Two spin-½ fermions on a ring with two barriers

Two spin-½ fermions (ħ = m = 1) move in the continuum on a ring of circumference 10, with −5 ≤ x ≤ 5, in the potential v(x) = 0.2χ[−3, −2] + 0.2χ[2, 3], where χ is 1 on its interval and 0 elsewhere. They have the Rydberg-dressed repulsion w(r) = 2/[1 + r⁶] along the chord r = (10/π)|sin(πΔx/10)|. E is the lowest singlet without flux. What does a flux Φ of half a quantum do?

Bounds, including those on w and one-particle levels, are rounded outwards (lower ones down, upper ones up). Tabulated gaps come from the printed numbers.

The lowest one-particle levels are:
Φ | orbital | free wavenumber | energy to first order in v | certified at least
0 | 1 | 0 | 0 + 0.040 | 0.036
0 | 2, 3 | ±(1/5)π | 0.197 + 0.040 ± 0.037 | 0.199, 0.271
0 | 4, 5 | ±(2/5)π | 0.790 + 0.040 ± 0.030 | 0.799, 0.861
½ | 1, 2 | ±(1/10)π | 0.049 + 0.040 ± 0 | 0.084, 0.084
Dropping w gives E ≥ 2 × 0.036 = 0.072, and w ≥ w(10/π) ≥ 0.001 raises that to 0.073.

A preliminary trial state gives E ≤ 0.2. Bazley's inequality w ≥ P[P(w + c)⁻¹P]⁻¹P − c holds for any projection P and shift c > 0. If P keeps the orbital products with energy under the cutoff 0.2 + c, all others stay at or above 0.2, and a finite matrix gives the bound. For the orbitals (1,1) alone, ⟨w⟩ ≈ 0.435 would become 1/24.13 − 0.02 ≈ 0.021 at c = 0.02. The cutoff 0.22 keeps one singlet and gives 0.093. The best trial state's main configurations in the first eight orbitals have these uncertified weights.
orbitals | energy | in that matrix's lowest state | in the best trial state
(1,1) | 2 × 0.036 = 0.072 | 1.0000 | 0.7726
(2,2) | 2 × 0.199 = 0.398 | left out | 0.1629
(3,3) | 2 × 0.271 = 0.542 | left out | 0.0620
(4,4) | 2 × 0.799 = 1.598 | left out | 0.0012
(5,5) | 2 × 0.861 = 1.722 | left out | 0.0011
all others | – | under 0.0005 | 0.0002

Rayleigh–Ritz gives upper bounds, and gaps are relative to w's effect, 0.120.
c | cutoff | states | lower | upper | gap | time
0.02 | 0.22 | 1 | 0.09 | 0.51 | 350% | 20 ms
0.15 | 0.35 | 3 | 0.14 | 0.51 | 308% | 20 ms
0.7 | 0.9 | 8 | 0.1865 | 0.1957 | 7.7% | 20 ms
3 | 3.2 | 25 | 0.19120 | 0.19181 | 0.51% | 20 ms
10 | 10.2 | 86 | 0.191481 | 0.191574 | 0.078% | 30 ms
30 | 30.2 | 249 | 0.1915148 | 0.1915176 | 0.0023% | 70 ms
So 0.1915148 ≤ E ≤ 0.1915176. Even without w, the enclosures of the orbital energies would leave a gap of 1.4×10⁻⁶. The trial state has ⟨w⟩ ≈ 0.0329 and largest natural occupations 1.545, 0.326, 0.124, 0.002.

The same method encloses the other states.
state | bound without w | main orbitals and weight | lower | upper | minus E
lowest triplet at Φ = 0 | 0.235 | (1,2), 99% | 0.2613755 | 0.2613783 | [0.0698579, 0.0698635]
lowest singlet at Φ = ½ | 0.168 | degenerate | 0.2562479 | 0.2562501 | [0.0647303, 0.0647353]
lowest triplet at Φ = ½ | 0.168 | degenerate | 0.1978935 | 0.1978970 | [0.0063759, 0.0063822]
The flux raises the ground state by between 0.0063759 and 0.0063822. The ground state is a singlet at Φ = 0 and a triplet at Φ = ½.

Other repulsions give:
w | ground state at Φ = 0 | at Φ = ½ | shift
0.2/[1 + r⁶] | singlet [0.10742, 0.10743] | triplet [0.17259, 0.17260] | [0.06516, 0.06518]
0.5/[1 + r⁶] | singlet [0.13943, 0.13945] | triplet [0.17806, 0.17807] | [0.03861, 0.03864]
1/[1 + r⁶] | singlet [0.16693, 0.16694] | triplet [0.18581, 0.18582] | [0.01887, 0.01889]
3/[1 + r⁶] | singlet [0.20446, 0.20447] | triplet [0.20719, 0.20720] | [0.00272, 0.00274]